O(2) quantum rotors on the cross-linked ladder

Each site of the infinite cross-linked ladder (two legs, with both diagonals in every square) has a unit vector n with 2 components, whose squared angular momentum L² has levels l². A site has 2 leg bonds, 1 rung bond and 2 diagonal bonds.
H = ½ Σ L_i² − Σ_leg n_i·n_j − ½ Σ_rung n_i·n_j − 3 Σ_diagonal n_i·n_j.
Bound the ground-state energy per site, e.

Bounds are rounded outwards (lower ones down, upper ones up). Gaps come from the printed bounds.

Write the coupling as −(17/4)n·γn, where the matrix γ has 2/17 on leg bonds, 1/17 on rung bonds and 6/17 on diagonal bonds. Then −1 ≤ γ ≤ 1, and dropping L² gives e ≥ −17/4. Next give each bond the share |γ_ij| of its ends' kinetic energy. Its ground state is rotation invariant, and there it is |γ_ij| times the pendulum L² − (17/2) cos θ, with cos θ = n_i·n_j, which is tridiagonal on the zonal harmonics C_l, since cos θ C_l = ½(C_(l+1) + C_|l−1|). Its off-diagonal entries are negative, so putting any positive numbers in place of the C_l bounds it by the least ratio of a row's value to its C_l. Successive ratios C_l/C_(l−1) = 0.765, 0.459, 0.293, 0.233, 1, 1, … give at least −6.508. The shares add up to ½ per site, so e ≥ −3.254.

Completing a square gives L_i² ≥ div F_i − F_i² for any tangent field F_i. For a matrix B = b(γ), let F_i be the part of (Bn)_i tangent to the sphere, and s = n_i·(Bn)_i. Then L_i² ≥ B_ii − s + s² − (Bn)_i², and s² − s ≥ −1/4. What is left of H is a quadratic form in unit vectors, which its extreme eigenvalue bounds, so
e ≥ ½ tr b − 1/8 − ½ max(b² + (17/2)γ),
with the trace taken per site and the maximum over −1 ≤ γ ≤ 1. Closed walks, with steps u = 2/17, v = 1/17 and w = 6/17, give tr γ² = 2u² + v² + 2w² = 81/289, tr γ³ = 12uvw = 144/4913, tr γ⁴ = 6u⁴ + 12u²v² + 36u²w² + v⁴ + 12v²w² + 6w⁴ ≈ 0.162 and tr γ⁵ = 120u³vw + 40uv³w + 120uvw³ ≈ 0.0409, while tr γ = 0.
b = 2.19 − 1.94γ has tr b = 2.19 and b² + (17/2)γ = 4.7961 + 0.0028γ + 3.7636γ² ≤ 8.563, so e ≥ −3.312.
b = 2.87 − 1.8γ − 0.93γ² has tr b ≈ 2.60934 and b² + (17/2)γ = 8.2369 − 1.832γ − 2.0982γ² + 3.348γ³ + 0.8649γ⁴ ≤ 8.52, so e ≥ −3.081.
b = 2.91 − 1.5γ − 0.81γ² − 0.52γ³ has tr b ≈ 2.66773 and b² + (17/2)γ = 8.4681 − 0.23γ − 2.4642γ² − 0.5964γ³ + 2.2161γ⁴ + 0.8424γ⁵ + 0.2704γ⁶ ≤ 8.507, so e ≥ −3.045.
The spherical model's b = √(8.5 − (17/2)γ) has tr b ≥ 2.7537 by Gauss quadrature, so e ≥ −2.999, which is the spin-wave energy less 1/8.

From above, independent rotors with |ψ|² = exp(κ cos θ) have ⟨cos θ⟩ = m(κ) = I₁(κ)/I₀(κ) and energy (1/8)κm − (17/4)m². At κ = 5.9, m = 0.9108 and e ≤ −2.853.

The table collects the lower bounds, by the degree of b. Gaps to −2.853 are relative to the best trial state's zero-point energy, −2.853 + 17/4 = 1.397.
method | e ≥ | gap | seconds
single bonds | −3.254 | 29% | –
degree 1 | −3.312 | 33% | 0.003
degree 2 | −3.081 | 16% | 0.003
degree 3 | −3.045 | 14% | 0.005
degree 5 | −3.015 | 12% | 0.01
degree 8 | −3.005 | 11% | 0.05
square root | −2.999 | 10% | 0.1
So −2.999 ≤ e ≤ −2.853. Second-order perturbation theory gives −(1 + 1/2 × 1/4 + 9)/2 ≈ −5.063, below the proved floor. Spin waves give −17/4 + 1/2 × 2.754 ≈ −2.87, which isn't excluded.

With the coupling scaled, and the better lower bound's gap relative to the size of the upper bound:
factor | e ≥ (bonds) | e ≥ (square root) | e ≤ | state | gap
1/8 | −0.209 | −0.170 | −0.084 | product | 102%
1/4 | −0.583 | −0.500 | −0.393 | product | 27%
1/2 | −1.431 | −1.277 | −1.153 | product | 11%
2 | −7.079 | −6.678 | −6.500 | product | 2.7%
4 | −14.986 | −14.372 | −14.145 | product | 1.6%
16 | −63.95 | −62.62 | −62.23 | product | 0.63%